A lower bound from overlapping impurity models for a C₂₂H₁₆ hydrocarbon with four hexagons in the Hubbard model

The molecule is C₂₂H₁₆, with the SMILES c1ccc(-c2ccc(-c3ccccc3)c3ccccc23)cc1. Its 22 carbons, numbered in that order, have one π orbital each, and the 25 bonds are 1–2–…–14, 15–16–17–18–19–20, 21–22, 1–22, 4–21, 5–20, 8–15, 9–14 and 15–20. The Hamiltonian is H = −t Σ hᵢⱼ + U Σ nᵢ↑nᵢ↓, where hᵢⱼ = Σσ (c†ᵢσ cⱼσ + h.c.) hops along a bond. Here t = 1 and U = 1, so energies are in units of t.

We bound E₀, the lowest energy of this finite lattice model with 22 π electrons, by writing H as small impurity models plus free electrons.

Bounds are rounded outwards (lower ones down, upper ones up). Gaps and their percentages come from the printed numbers.

The Hückel levels are ±2.475, ±2.162, ±2, ±1.648, ±1.511, ±1 (five times) and ±0.450, so 22 free electrons close a shell below a gap of 0.900. The best determinant found gives −24.991 and a matrix-product state of bond dimension 320 gives E₀ ≤ −25.340. The difference, 0.349, serves as the correlation energy.

Let P be the spin-summed density matrix of free electrons at a temperature τ. For τ = 0.3, the best of seven tried for single atoms, the chemical potential is 0.00 and the occupations, each rounded from its full value, are over 1.99 (×3), 1.99 (×2), 1.93 (×5), 1.64, 0.36, 0.07 (×5), 0.01 (×2) and under 0.01 (×3). In P, atom i is tied to just one other orbital, its bath fᵢ ∝ Σ Pᵢⱼcⱼ over j ≠ i. Since n↑n↓ = 0.5(n − 1)² + 0.5(n − 1), we take from H, for each atom, the two-orbital piece 0.5(nᵢ − 1)² − vΣσ(c†ᵢσfᵢσ + h.c.), with fᵢ normalized. What remains has no interaction, and the lowest energies of all the parts add up to a lower bound, although the fᵢ overlap. A piece's lowest energy is 0.25 − √(0.0625 + 4v²). Below, fᵢ is row i of 100P, rounded and without its smallest entries, for the first of the equivalent atoms; v is tuned; and the slack is the piece's mean in the symmetry-averaged trial state less its bound.

atoms | fᵢ ∝ | v | energy ≥ | slack
1, 12 | 63c₂ + 63c₂₂ − 25c₄ + 7c₆ + 5c₂₀ − 4c₈ | 0.28 | −0.3633 | 0.032
2, 11, 13, 22 | 66c₃ + 63c₁ − 27c₂₁ − 6c₅ | 0.66 | −1.0935 | 0.009
3, 10, 14, 21 | 66c₂ + 57c₄ − 27c₂₂ − 12c₆ − 9c₂₀ + 6c₈ + 3c₁₈ | 0.36 | −0.5122 | 0.023
4, 9 | 57c₃ + 57c₂₁ + 43c₅ − 25c₁ − 8c₇ − 8c₁₉ − 4c₁₅ + 4c₁₇ + 3c₉ | 0.45 | −0.6841 | 0.020
5, 8 | 59c₆ + 49c₂₀ + 43c₄ − 20c₈ − 10c₁₈ − 6c₂ + 6c₁₀ + 6c₁₄ − 6c₂₂ − 4c₁₂ | 0.25 | −0.3091 | 0.044
6, 7 | 65c₇ + 59c₅ − 19c₁₅ − 12c₃ − 12c₂₁ − 10c₁₉ + 9c₁₇ − 8c₉ + 7c₁ | 0.36 | −0.5122 | 0.024
15, 20 | 56c₁₆ + 52c₂₀ + 49c₈ − 23c₁₈ − 19c₆ − 9c₁₀ − 9c₁₄ + 5c₁₂ − 4c₄ | 0.62 | −1.0150 | 0.013
16, 19 | 66c₁₇ + 56c₁₅ − 27c₁₉ − 10c₇ − 8c₉ | 0.34 | −0.4745 | 0.025
17, 18 | 66c₁₆ + 62c₁₈ − 23c₂₀ − 10c₈ + 9c₆ + 4c₄ + 3c₁₀ + 3c₁₄ | 0.39 | −0.5691 | 0.020

The 22 pieces add up to at least −14.2774. H's one-body matrix less theirs has eigenvalues e = ±1.605, ±1.290, ±1.056, ±0.795, ±0.622, ±0.213, ±0.210, ±0.057, ±0.005 (twice) and ±0.001, and the remainder is Σ e(n − 1) over those orbitals. With 22 electrons Σ e(n − 1) is at least −11.719, so E₀ ≥ −11.719 − 14.2774 = −25.9964. The 22 pieces' slacks add up to 0.484, which is 74% of the 0.6564 between this and the upper bound. The pieces take so much hopping that the gap at the Fermi level shrinks from 0.900 to almost nothing in the remainder.

With P unrounded, τ sets how far the baths reach. A piece can also be a bond with its baths (orthogonalized to it and each other), any one-body terms and tuned shares of U. Each bound is found and verified in about 0.2 s for atoms and 1.1 s for bonds, and gaps are shares of the correlation energy.

τ | neighbours' share of Σ Pᵢⱼ², i ≠ j | E₀ ≥ from 22 atoms | gap | E₀ ≥ from 25 bonds | gap
0.1 | 86% | −26.149 | 232% | −25.534 | 56%
0.2 | 88% | −26.024 | 196% | −25.552 | 61%
0.3 | 90% | −25.947 | 174% | −25.575 | 67%
0.5 | 95% | −26.046 | 202% | −25.604 | 76%
0.7 | 97% | −26.315 | 279% | −25.655 | 90%
1 | 99% | −26.613 | 365% | −25.733 | 113%
2 | 99.9% | −26.943 | 459% | −25.833 | 141%

At τ = 0.1, the 34 connected triples with their baths (up to six orbitals, 55 s) give E₀ ≥ −25.394, a gap of 15%. Without baths, the bounds and gaps are −30.492 (1476%) for atoms, −29.140 (1089%) for bonds, −27.291 (559%) for triples and −26.155 (234%) for connected sets of four. At best, −25.394 ≤ E₀ ≤ −25.340. At other U, the best of those temperatures give:

U | best determinant | E₀ ≤ | τ | E₀ ≥ from atoms | gap | τ | E₀ ≥ from bonds | gap
0.5 | −27.741 | −27.827 | 0.2 | −28.024 | 229% | 0.1 | −27.877 | 58%
2 | −19.491 | −20.909 | 0.5 | −22.497 | 112% | 0.7 | −21.491 | 41%
4 | −11.573 | −14.299 | 1 | −17.417 | 114% | 1 | −15.355 | 39%
8 | −6.121 | −8.012 | 2 | −11.274 | 173% | 2 | −9.012 | 53%